A spin-1 Coulomb problem with Rashba coupling, in a Zeeman field

In effective atomic units, H = ½p² + 3(S_xp_y − S_yp_x) − ½S_z − 1/r, with spin-1 matrices S. Enclose E, the lowest level with J_z = L_z + S_z = 1, in the 2D continuum.

Bounds, including intermediate ones, are rounded outwards (lower ones down, upper ones up), and each ε up to which W ≥ 0 is proved is rounded down. Gaps and percentages come from the printed numbers.

Without the attraction, H₀ has the lowest band ½p² − √((3p_y)² + (3p_x)² + 0.5²). At its minimum the spin makes an angle with the field whose cosine is 1/18, and the energy is E₀ = −3²/2 − 0.5²/18 = −325/72.

Absorbing the coupling into a matrix gauge field costs at most (9 + 9)/2, so the diamagnetic inequality gives E ≥ −2 − 9 − 0.5 = −11.5. Giving 0.195p² to the attraction puts its lowest level in this sector, n = 1/2, at −2/0.39. Then the band of H₀ − 0.195p² starts at −3²/1.22 − 0.61·0.5²/18 ≥ −7.386. Together, E ≥ −12.515. From above, the trial function e^(−λr) with n, m, spin = 1/2, 0, +1 has ⟨H⟩ = 0.5λ² − 2λ − 0.5, and λ = 2 gives E ≤ −2.5.

To prove E ≥ ε, show that H − ε has no negative eigenvalue. For a share t of the kinetic energy, write H − ε = [t(p² + λ²)/2 − 1/r] + W. The bracket is diagonal in the Sturmians, which are Coulomb functions with the common exponent λ and ⟨1/r⟩ = 1. Its entries are tλn − 1, with n = radial nodes + |m| + ½, so only the first few are negative. If W ≥ 0, then W ≥ WP(PWP)⁻¹PW for any projector P (Aronszajn), and with P on a few Sturmians that leaves a finite matrix. For one function φ, with w = ⟨s, Wφ⟩ on each Sturmian s, the determinant changes sign, so that one negative eigenvalue is lifted, if ⟨φ, Wφ⟩ + Σw²/(tλn − 1) < 0. Sturmians left out of a table have w = 0.

Take t = 0.28, λ = 4 and ε = −8.6. Then the band of H₀ − 0.14p² starts at −3²/1.44 − 0.72·0.5²/18 = −6.26. That is at least ε + tλ²/2 = −6.36, so W ≥ 0. For the single Sturmian φ with n, m, spin = 1/2, 0, +1,
  Wφ = [1.44/r + 0.6 + 3(S_xp_y − S_yp_x) − ½S_z]φ.
The table has each operator's element between s and φ at λ = 1. By scaling, w is their sum with the weights 0.6/4 = 0.15, 3 and −0.5/4 = −0.125, plus 1.44 for s = φ.
s (n, m, spin) | overlap | S_xp_y − S_yp_x | S_z | w | tλn − 1 | w²/(tλn − 1)
1/2, 0, +1 | 1/2 | 0 | 1/2 | 1.4525 | −0.44 | −4.7949
3/2, 0, +1 | −1/2 | 0 | −1/2 | −0.012500 | 0.68 | 2.30e-4
3/2, 1, 0 | 0 | 1/2 | 0 | 1.5000 | 0.68 | 3.3088
The last column and ⟨φ, Wφ⟩ = 1.4525 add up to −0.033 < 0. That lifts the bracket's only negative entry, so E ≥ −8.6.

A mixture φ = Σ c·s does better, at t = 0.21, λ = 4 and ε = −7.54. Then the band of H₀ − 0.105p² starts at −3²/1.58 − 0.79·0.5²/18 ≥ −5.70718. That covers ε + tλ²/2 = −5.86. With ⟨X⟩ for ⟨s, Xφ⟩ at λ = 4,
  w = ⟨s, Wφ⟩ = 3.16·n·c − 0.46⟨1⟩ + 3⟨S_xp_y − S_yp_x⟩ − 0.5⟨S_z⟩.
s (n, m, spin) | c | ⟨1⟩ | ⟨S_xp_y − S_yp_x⟩ | ⟨S_z⟩ | w | tλn − 1 | w²/(tλn − 1)
1/2, 0, +1 | 15 | 1.875 | −3.000 | 1.875 | 12.90 | −0.58 | −286.9
3/2, 0, +1 | 0 | −1.625 | 0 | −1.625 | 1.560 | 0.26 | 9.360
3/2, 1, 0 | −6 | −2.25000 | 10.4495 | 0 | 3.944 | 0.26 | 59.83
5/2, 0, +1 | −1 | −0.6250 | 3.000 | −0.6250 | 1.700 | 1.1 | 2.627
5/2, 1, 0 | 0 | 1.299 | 0 | 0 | −0.5975 | 1.1 | 0.32
5/2, 2, −1 | 2 | 1.2500 | −7.3485 | −1.2500 | −6.196 | 1.1 | 34.90
7/2, 0, +1 | 0 | 0.3750 | 0 | 0.3750 | −0.3600 | 1.94 | 0.067
7/2, 1, 0 | 0 | 0 | −2.225 | 0 | −6.675 | 1.94 | 22.97
7/2, 2, −1 | 0 | −0.5590 | 0 | 0.5590 | −0.02236 | 1.94 | 2.6e-4
Here Σ cw = 155.7 and the last column sums to −156.8. Their total is negative, so E ≥ −7.54.

Now P takes all Sturmians with n ≤ N. The upper bound is Rayleigh–Ritz's in the same shells, with its own λ, and both are checked in interval arithmetic.
N | functions | λ | t | lower | upper | gap/binding | seconds, given λ
1/2 | 1 | 4 | 0.28 | −8.6 | −2.5 | 2.2 | 0.009
3/2 | 3 | 4 | 0.23 | −7.70 | −5.4 | 0.84 | 0.009
5/2 | 6 | 4 | 0.21 | −7.39 | −7.01 | 0.14 | 0.009
9/2 | 12 | 4 | 0.202 | −7.276 | −7.247 | 0.011 | 0.01
13/2 | 18 | 4 | 0.2 | −7.26623 | −7.2641 | 7.7e-4 | 0.009
19/2 | 27 | 4 | 0.201 | −7.265441 | −7.265403 | 1.4e-5 | 0.01
27/2 | 39 | 4 | 0.2 | −7.26542761 | −7.26542744 | 6.2e-8 | 0.01
The binding energy obeys 2.75153855 ≤ E₀ − E ≤ 2.75153873, and relative gaps use its lower end. The earlier lower bounds fall short of the best upper one by 154% (diamagnetic inequality), 191% (shared kinetic energy), 49% (one-function projection) and 10% (mixture).

Perturbation theory from −2 adds −0.5 at first order, and −4.5 (|m| = 1) at second order. Its total, −7.000, is above the best upper bound by 9.6% of the binding energy.

At N = 19/2 and λ = 4, a small t leaves more Sturmians with tλn < 1, and a large t makes W ≥ 0 fail sooner:
t | 1/(tλ) | W ≥ 0 is proved up to ε = | lower
0.02 | 12.5 | −4.766 | none found
0.05 | 5.00 | −5.151 | −7.26579
0.1 | 2.50 | −5.813 | −7.265527
0.201 | 1.24 | −7.252 | −7.265441
0.4 | 0.625 | −10.709 | −10.71

The best Ritz function's moments (uncertified), with the first trial's in brackets, are ⟨1/r⟩ ≈ 4.31 (4.00), ⟨r⟩ ≈ 0.433 (0.500), ⟨S_xp_y − S_yp_x⟩ ≈ −3.30 (0) and ⟨S_z⟩ ≈ 0.326 (1.00). The weights of abs(m) = 0, 1 and 2 are 0.4571, 0.4117 and 0.1312.

Other levels, bounded the same way:
sector | level | lower | upper | level − E ≥ | ≤
J_z = 0 | 1 | −8.1952 | −8.1951 | −0.9298 | −0.9296
J_z = 2 | 1 | −5.5724 | −5.5723 | 1.6930 | 1.6932
J_z = −1 | 1 | −6.9961 | −6.9959 | 0.2693 | 0.2696

The sector's lowest level of H + gS_z is concave in g, and its slope is the mean ⟨S_z⟩. So the chords between lower bounds at ±g and E ≤ −7.26542744 enclose that mean.
g | lower at g | lower at −g | mean ≥ | ≤
0.1 | −7.23338627 | −7.29856486 | 0.320 | 0.332
0.01 | −7.26217398 | −7.26869219 | 0.3253 | 0.3265
0.002 | −7.26477600 | −7.26607965 | 0.32572 | 0.32611